A rational local energy for a sextic potential in two dimensions

(a) A particle in two dimensions has H = −∇² + V with V = 4r⁶ + r⁴/4 − r² (ħ²/2m = 1). E₀ is its lowest energy. Bound E₀ by Barta's inequality, with a polynomial factor in the positive function, and by a trial state.
(b) E₀ is its lowest energy with angular momentum ℓ = 1. The rest is as in (a).

Bounds are rounded outwards (lower ones down, upper ones up). Gaps and percentages come from the rounded numbers as printed.

(a) The ground state has no node, so work among radial states. Here ∇²ψ = ψ″ + ψ′/r, with weight r.

If ψ > 0 and U = Hψ/ψ, the energy of any gψ is ∫ψ²(g′² + Ug²) with the same weight, so E₀ ≥ inf U.

Take ψ = φ = e^(−r²). Then
  ψ′/φ = −2r
  ∇²ψ/φ = 4r² − 4
  U = 4r⁶ + r⁴/4 − 5r² + 4
  U − 31/16 = 4r⁶ + r⁴/4 − 5r² + 33/16 = (r² − 5/8)²(4r² + 21/4) + 3/256 ≥ 0
so E₀ ≥ 31/16 > 1.937.

Take ψ = (1 + r²)φ with φ = e^(−5r²/3). Then
  ψ′/φ = −10r³/3 − 4r/3
  ∇²ψ/φ = 100r⁴/9 − 80r²/9 − 8/3
  U = (4r⁸ + 17r⁶/4 − 427r⁴/36 + 71r²/9 + 8/3)/(1 + r²)
  (r² + 1)(U − 21/8) = 4r⁸ + 17r⁶/4 − 427r⁴/36 + 379r²/72 + 1/24 = (r² − 3/4)²(4r⁴ + 86r²/9 + 2/27) + 25r⁶/36 + 4r⁴/27 ≥ 0
so E₀ ≥ 21/8 = 2.625.

Take ψ = (1 + 3r²/2 + 13r⁴/12)φ with φ = e^(−7r²/3). Then
  ψ′/φ = −91r⁵/18 − 8r³/3 − 5r/3
  ∇²ψ/φ = 637r⁶/27 − 161r⁴/9 − 26r²/9 − 10/3
  U = (13r¹⁰/3 + 301r⁸/48 − 4385r⁶/216 + 599r⁴/36 + 17r²/9 + 10/3)/(1 + 3r²/2 + 13r⁴/12)
  (13r⁴ + 18r² + 12)(U − 31/10) = 52r¹⁰ + 301r⁸/4 − 4385r⁶/18 + 4781r⁴/30 − 497r²/15 + 14/5 = (r² − 3/4)²[(8470/81)(r² − 12/55)² + 52r⁶ + 434r⁴/9] + 149r⁸/324 + 211r⁶/108 ≥ 0
so E₀ ≥ 31/10 = 3.1.

Upper bound. The mean energy of any trial state is at least E₀. The state ψ = e^(−ar²/2) has ⟨rⁿ⁺²⟩/⟨rⁿ⟩ = (n + 2)/(2a), and kinetic energy a. So ⟨H⟩ = a + 24/a³ + 1/(2a²) − 1/a, which has a minimum near a = 2.86, and a = 3 gives E₀ ≤ 3 + 8/9 + 1/18 − 1/3 = 65/18 < 3.612.

A more flexible state does better. Take ψ = (1 + 9r²/4)φ with φ = e^(−9r²/4), so that ψ′/φ = −81r³/8. Averaging over the normalized φ², ⟨rⁿ⁺²⟩/⟨rⁿ⟩ = (n + 2)/9, so ⟨r²⟩ = 2/9, ⟨r⁴⟩ = 8/81, ⟨r⁶⟩ = 16/243, ⟨r⁸⟩ = 128/2187 and ⟨r¹⁰⟩ = 1280/19683. Then
  norm = ⟨81r⁴/16 + 9r²/2 + 1⟩ = 1/2 + 1 + 1 = 5/2
  kinetic = ⟨6561r⁶/64⟩ = 27/4
  potential = ⟨81r¹⁰/4 + 1233r⁸/64 + r⁶/16 − 17r⁴/4 − r²⟩ = 320/243 + 274/243 + 1/243 − 34/81 − 2/9 = 439/243
and E₀ ≤ (27/4 + 439/243)/(5/2) = 8317/2430 < 3.423.

So 3.100 ≤ E₀ ≤ 3.423, a gap of 9.1% of the zero-point energy (3.54). Numerically (uncertified) E₀ ≈ 3.3713. On the same scale the lower bounds 1.937, 2.625 and 3.100 miss it by 41%, 21% and 7.7%, and the upper bounds 3.612 and 3.423 by 6.8% and 1.5%.

(b) Writing ψ = re^(iθ)f(r) makes f a radial function in 4 dimensions, with ∇²f = f″ + 3f′/r and weight r³.

If f > 0 and U = Hf/f, the energy of any gf is ∫f²(g′² + Ug²) with the same weight, so E₀ ≥ inf U.

Take f = φ = e^(−3r²/2). Then
  f′/φ = −3r
  ∇²f/φ = 9r² − 12
  U = 4r⁶ + r⁴/4 − 10r² + 12
  U − 6 = 4r⁶ + r⁴/4 − 10r² + 6 = (r² − 1)²(4r² + 2) + (25/4)(r² − 4/5)² ≥ 0
so E₀ ≥ 6.

Take f = (1 + r²)φ with φ = e^(−2r²). Then
  f′/φ = −4r³ − 2r
  ∇²f/φ = 16r⁴ − 16r² − 8
  U = (4r⁸ + 17r⁶/4 − 67r⁴/4 + 15r² + 8)/(1 + r²)
  (r² + 1)(U − 7) = 4r⁸ + 17r⁶/4 − 67r⁴/4 + 8r² + 1 = (r² − 11/12)²(4r⁴ + 139r²/12 + 9/8) + 569r²/1728 + 7/128 ≥ 0
so E₀ ≥ 7.

Take f = (1 + 4r²/3 + 5r⁴/3)φ with φ = e^(−11r²/4). Then
  f′/φ = −55r⁵/6 − 2r³/3 − 17r/6
  ∇²f/φ = 605r⁶/12 − 209r⁴/3 + 139r²/12 − 34/3
  U = (20r¹⁰/3 + 23r⁸/4 − 191r⁶/4 + 823r⁴/12 − 151r²/12 + 34/3)/(1 + 4r²/3 + 5r⁴/3)
  (5r⁴ + 4r² + 3)(U − 175/22) = 20r¹⁰ + 69r⁸/4 − 573r⁶/4 + 7303r⁴/44 − 3061r²/44 + 223/22 = (r² − 1)²[(r² − 1/3)²(20r² + 751/12) + 8(r² − 5/8)² + 9r²/44 + 137/2376] + 6r⁶/11 ≥ 0
so E₀ ≥ 175/22 > 7.95.

Upper bound. The state f = e^(−ar²/2) has ⟨rⁿ⁺²⟩/⟨rⁿ⟩ = (n + 4)/(2a), and kinetic energy 2a. So ⟨H⟩ = 2a + 96/a³ + 3/(2a²) − 2/a, which has a minimum near a = 3.42, and a = 7/2 gives E₀ ≤ 7 + 768/343 + 6/49 − 4/7 = 3015/343 < 8.80.

A more flexible state does better. Take f = (1 + 2r²)φ with φ = e^(−5r²/2), so that f′/φ = −10r³ − r. Averaging over the normalized φ², ⟨rⁿ⁺²⟩/⟨rⁿ⟩ = (n + 4)/10, so ⟨r²⟩ = 2/5, ⟨r⁴⟩ = 6/25, ⟨r⁶⟩ = 24/125, ⟨r⁸⟩ = 24/125 and ⟨r¹⁰⟩ = 144/625. Then
  norm = ⟨4r⁴ + 4r² + 1⟩ = 24/25 + 8/5 + 1 = 89/25
  kinetic = ⟨100r⁶ + 20r⁴ + r²⟩ = 96/5 + 24/5 + 2/5 = 122/5
  potential = ⟨16r¹⁰ + 17r⁸ + r⁶ − 15r⁴/4 − r²⟩ = 2304/625 + 408/125 + 24/125 − 9/10 − 2/5 = 7303/1250
and E₀ ≤ (122/5 + 7303/1250)/(89/25) = 37803/4450 < 8.50.

So 7.95 ≤ E₀ ≤ 8.50, a gap of 6.4% of the height above the bottom of the well (8.59). Numerically (uncertified) E₀ ≈ 8.417. On the same scale the lower bounds 6.00, 7.00 and 7.95 miss it by 28%, 16% and 5.4%, and the upper bounds 8.80 and 8.50 by 4.5% and 0.97%.